Bounds on the pair-binding energy of an 11-site piece of the triangular lattice in the attractive Hubbard model

The sites, with one orbital each, lie on a triangular grid:

   1           2
 3   4   5   6   7   8
       9  10  11

The 17 nearest-neighbour bonds are 3–4–5–6–7–8, 9–10–11, 1–3, 1–4, 2–6, 2–7, 4–9, 5–9, 5–10, 6–10, 6–11 and 7–11. The Hamiltonian is H = −t Σ hᵢⱼ + U Σ nᵢ↑nᵢ↓, where hᵢⱼ = Σσ (c†ᵢσ cⱼσ + h.c.) hops along a bond. Here t = −1 and U = −1, so energies are in units of |t|.

E(N) is the lowest energy of this finite lattice model with N electrons and any spin. We bound Δ = E(12) + E(10) − 2E(11).

Bounds are rounded outwards (lower ones down, upper ones up). Differences and percentages come from the printed numbers.

The one-electron levels are −2.0709, −1.8820, −1.6610, −1, −0.8625, −0.6498, 0.2136, 0.3966, 1.4815, 2.4518 and 3.5826, so 11 free electrons leave an open shell, with one in the orbital at −0.6498. Site by site, the frontier orbital is (0.09, −0.24, 0.09, −0.15, 0.47, 0.36, −0.20, 0.32, −0.56, 0.04, −0.30) at −0.6498.

energy | N = 10 | N = 11 | N = 12 | second difference
free electrons | −14.9528 | −15.6026 | −16.2524 | 0.0000
least interaction energy | −5 | −5 | −6 | −1
best determinant found (upper bounds) | −17.482 | −18.484 | −19.697 | −0.211
Lanczos vector (upper bounds) | −17.625 | −18.614 | −19.836 | −0.233

The Lanczos vectors have spins 0, 1/2 and 0. To prove Δ < 0, a lower bound on E(11) must exceed the mean of its neighbours' upper bounds, −18.7305. For each N we minimize ⟨H⟩ over moments for which ⟨A†B⟩ is a positive semidefinite matrix and ⟨A†(Σnᵢ − N)⟩ = 0, averaging over the symmetry (1↔3), and verify the dual solution in interval arithmetic. For N = 11 every multiplet has a member with total Sᶻ = ½, so that is fixed too. Rung 0 draws A and B from 1, cᵢσ, nᵢ, nᵢ↑nᵢ↓, cᵢ↑cᵢ↓ and the spins Sᵢ, and each later rung adds a family, all together with adjoints, spin-rotated images and i ↔ j.

rung | added | most moments | seconds | E(10) ≥ | E(11) ≥ | E(12) ≥ | Δ ≥ | Δ ≤
0 | – | 625 | 0.5 | −19.953 | −20.603 | −22.253 | −4.978 | 3.745
1 | nᵢ↓cᵢ↑ on the 11 sites | 899 | 0.9 | −17.917 | −18.832 | −19.964 | −0.653 | 0.203
2 | c†ⱼ↓cᵢ↑cᵢ↓ on the 17 bonds | 2656 | 14 | −17.846 | −18.767 | −19.936 | −0.554 | 0.073

No rung decides the sign of Δ, which the trial states put at −0.233. The last brackets on the three energies are 0.221, 0.153 and 0.100 wide, which makes that on Δ 0.627 wide, or 269% of the trial states' |Δ|.

Rung 2 gives these bounds when it is told less about the sector. With only the mean number fixed, it admits an equal mixture of 10 and 12 electrons, so no list of operators could prove Δ < 0.

rung 2 with | E(10) ≥ | E(11) ≥ | E(12) ≥ | Δ ≥ | Δ ≤
no condition on Sᶻ | −17.846 | −18.980 | −19.936 | −0.554 | 0.499
only ⟨Σnᵢ⟩ = N | −17.846 | −18.980 | −19.936 | −0.554 | 0.499

These are some of the last rung's uncertified moments, with the symmetry-averaged trial states' in brackets.

moment | N = 10 | N = 11 | N = 12
⟨n₁⟩ | 1.151 (1.226) | 1.196 (1.218) | 1.225 (1.231)
⟨n₂⟩ | 0.598 (0.583) | 0.702 (0.666) | 0.731 (0.677)
⟨n₄⟩ | 1.139 (1.243) | 1.174 (1.207) | 1.229 (1.245)
⟨n₅⟩ | 0.913 (0.770) | 1.113 (1.116) | 1.271 (1.282)
⟨n₆⟩ | 1.066 (1.022) | 1.136 (1.128) | 1.281 (1.299)
⟨n₇⟩ | 1.086 (1.121) | 1.111 (1.130) | 1.175 (1.191)
⟨n₈⟩ | 0.358 (0.355) | 0.433 (0.395) | 0.495 (0.467)
Σ⟨nᵢ↑nᵢ↓⟩ | 3.183 (2.869) | 3.447 (3.180) | 3.943 (3.767)

Around other electron numbers, rung 2 gives:

N | E(N) ≥ | E(N) ≤ | Δ ≥ | trial Δ | Δ ≤
7 | −13.726 | −13.551 | – | – | –
8 | −15.302 | −15.064 | −0.073 | 0.341 | 0.817
9 | −16.475 | −16.236 | −0.676 | −0.217 | 0.261
10 | −17.846 | −17.625 | 0.008 | 0.400 | 0.842
11 | −18.767 | −18.614 | −0.554 | −0.233 | 0.073
12 | −19.936 | −19.836 | 0.748 | 1.030 | 1.230
13 | −20.157 | −20.028 | −0.588 | −0.310 | −0.052
14 | −20.708 | −20.530 | 0.183 | 0.387 | 0.743
15 | −20.720 | −20.645 | – | – | –